A moment bootstrap for the extended Hubbard model of poly(1,3-cyclobutadienylene)

An infinite chain of C4H2 units is modelled by one π orbital on each of the sites A, B, C, D (carbon). Each cell's bonds, with the far end's cell offset in brackets, are of two types:
  α: A–B, A–D, B–C, C–D, with t = 2.4
  β: C–A(1), with t = 2.2
Coordination numbers are 3 for A and C, and 2 for B and D.

  H = Σ_bonds [−t T_ij + V q_i q_j] + Σ_sites (U/2) q_i²,

with T_ij = Σ_σ (c†_iσ c_jσ + h.c.) and q_i = n_i − 1. Here V = 1.5 and U = 6. Energies are in eV. There is n = 1 electron per site, and e is the ground-state energy per site. Which families of operators raise the lower bound on e most?

Bounds on e are rounded outwards (lower ones down, upper ones up). Gaps and percentages come from the rounded bounds.

For any operators O_a, the matrix ⟨O_a† O_b⟩ is positive semidefinite. The expectation values (moments) of a ground state averaged over the symmetries of H, particle–hole included, obey this. So the least energy of all symmetric moments that do, and that have the given density, is a lower bound, which a sum of squares certifies. Sites are named by position, so B1 is site B of cell 1. The equations of motion
  [c↑(A1), H] = −2.2 c↑(C0) + 6(n↓(A1) − ½) c↑(A1) − 2.4 [c↑(B1) + c↑(D1)] + 1.5 [q(C0) + q(B1) + q(D1)] c↑(A1),
  [c↑(B0), H] = −2.4 [c↑(A0) + c↑(C0)] + 6(n↓(B0) − ½) c↑(B0) + 1.5 [q(A0) + q(C0)] c↑(B0)
suggest which O to try.

Positive density matrices on single bonds, kept throughout, give e ≥ −5.3643. At that optimum the amplitudes g = ⟨c†_i↑ c_j↑⟩ around site A have Σg² = 3 × 0.4977² ≈ 0.743, above Pauli's limit ⟨n↑⟩(1 − ⟨n↑⟩) = 0.500 × 0.500 ≈ 0.250. Operators are taken from windows: those of radius 0 to 6, counted in bonds, around the site B0 hold 1, 3, 6, 10, 12, 14 and 18 sites. Taking as O every c_i and c†_i in the largest window gives −2.8216. That optimum has Σg² = 2 × 0.2438² + 0.2539² ≈ 0.183. The site is empty, spin up, spin down or doubly occupied with probabilities 0.0346, 0.4654, 0.4654 and 0.0346, for which Cauchy–Schwarz allows 0.4654(√0.0346 + √0.0346)² ≈ 0.064, so no state has these moments. Adding b_iσ = (2n_i,−σ − 1)c_iσ gives −2.4553. With windows of radius 0, 1, 2, 3, 5 and 6 this bound is −5.3643, −3.9667, −2.5335, −2.5010, −2.4596 and −2.4553.

Upper bounds come from trial states. Uncorrelated sites, filled at random so as to minimize just the on-site terms, have energy 0. A Hartree–Fock state in a doubled cell (local spins up to 0.34, hardly any net spin) gives e ≤ −1.9076. Matrix-product states of bond dimension 16, 40 and 100 give e ≤ −1.9854, −1.9914 and −1.9934. A gap is the distance from a lower bound to −1.9934, relative to the energy 1.9934 gained over the uncorrelated sites.

Each round now tries every remaining family and keeps the best. One-site operators fill the window of radius 5, and the others that of radius 4, which has 14 bonds. Here a pair i, j is a bond; a triple i, j, k is any three connected sites; l is two bonds from i; ñ_i = n_i − 1; S is the spin. Adjoints and all spin components are included. The 4-site ρ is the density matrix of the sites B0 C0 D0 A1. A ground state also has ⟨[H, O]⟩ = 0, which is tried for number-conserving O of low degree whose equation needs no new moments. Trials above a size limit were skipped. Each entry is the rise of the rounded lower bound, in percent of the distance 0.4619 from −2.4553 to the upper bound, and 0 stands for anything under 0.05.
family | new moments at first | round 1 | round 2 | round 3 | round 4
{n_i, n_i², S_i, c†_i c_j} | 159 | 24.1 | 4.0 | 0.5 | 0
{c_i c_i, c_i c_j} | 59 | 0 | 0 | 0.2 | 0
ñ_i c_j | 96 | 51.1 | 20.7 | kept | kept
S_i c_j | 124 | 24.4 | 11.5 | 6.8 | not tried
c†_i c_j c_j | 95 | 0.9 | 2.7 | 3.1 | not tried
S_i S_j | 56 | 0 | 0 | 0 | 0
ñ_i b_j | 96 | 16.6 | 1.6 | 1.9 | not tried
c†_i c_j c_k | 875 | 5.4 | 6.5 | 7.2 | kept
c†_i c_l | 94 | 0 | 0 | 0 | 0
4-site ρ | 256 | 52.7 | kept | kept | kept
⟨[H, O]⟩ = 0 | 0 | no equations | 3.1 | 0.7 | 2.4
Once 4-site ρ is in, the gain from ⟨[H, O]⟩ = 0 grows from 0% to 3.1%. Once 4-site ρ is in, the gain from c†_i c_j c_j grows from 0.9% to 2.7%. Most of what {n_i, n_i², S_i, c†_i c_j} offered in round 1 is also supplied by 4-site ρ.

In the ladder each row adds to those above it. The last columns are some uncertified means at one optimum. Sums and limits use their unrounded values.
added | moments | largest matrix | seconds for this solve alone | lower bound | gap | q_i² on A and C | q_i² on B and D | T_ij on α | q_i q_j on α | T_ij on β | Σg² | its Cauchy–Schwarz limit
bonds only | 14 | 4 | <0.1 | −5.3643 | 169% | 0.453 | 0.453 | 1.991 | −0.453 | 1.991 | 0.743 | 0.248
c_i | 25 | 18 | <0.1 | −2.8216 | 42% | 0.069 | 0.068 | 0.975 | −0.068 | 1.016 | 0.183 | 0.064
b_i | 55 | 36 | <0.1 | −2.4553 | 23% | 0.325 | 0.219 | 0.950 | −0.219 | 0.984 | 0.173 | 0.219
4-site ρ | 311 | 36 | 0.8 | −2.2121 | 11% | 0.381 | 0.271 | 0.933 | −0.192 | 1.052 | 0.178 | 0.236
ñ_i c_j | 397 | 64 | 1 | −2.1163 | 6.2% | 0.318 | 0.229 | 0.906 | −0.101 | 1.022 | 0.168 | 0.217
c†_i c_j c_k | 1433 | 184 | 15 | −2.0829 | 4.5% | 0.333 | 0.232 | 0.896 | −0.098 | 1.057 | 0.170 | 0.222
⟨[H, O]⟩ = 0 | 1433 | 184 | 15 | −2.0720 | 3.9% | 0.352 | 0.241 | 0.902 | −0.101 | 1.079 | 0.174 | 0.228
A spin with three neighbours has Σ_j S_i·S_j ≥ −1.25. In the row 'b_i', site A holds a spin with probability 0.676, which allows −0.845, yet the sum is −0.985. The later rows respect this to 0.01 at that site.

From the bound −2.0720 after round 4, leaving out c_i costs 0.2646; b_i costs 0.1114; ñ_i c_j costs 0.0921; c†_i c_j c_k costs 0.0410; 4-site ρ costs 0.0207; ⟨[H, O]⟩ = 0 costs 0.0109.

The gap 0.0786 of the best bound splits among the terms of H by the difference of their uncertified means:
term | coefficient per site | mean in the bound | in the best trial state | part of the gap
q_i² on A and C | 1.5 | 0.3517 | 0.3520 | 0.0005
q_i² on B and D | 1.5 | 0.2405 | 0.2394 | −0.002
T_ij on α bonds | −2.4 | 0.9016 | 0.8890 | 0.030
q_i q_j on α bonds | 1.5 | −0.1010 | −0.0946 | 0.010
T_ij on β bonds | −0.55 | 1.0789 | 1.0175 | 0.034
q_i q_j on β bonds | 0.375 | −0.1377 | −0.1214 | 0.006

Result: −2.0720 ≤ e ≤ −1.9934 eV, a gap of 3.9%. The best mean-field energy found, −1.9076, is too high by 0.0858 to 0.1644.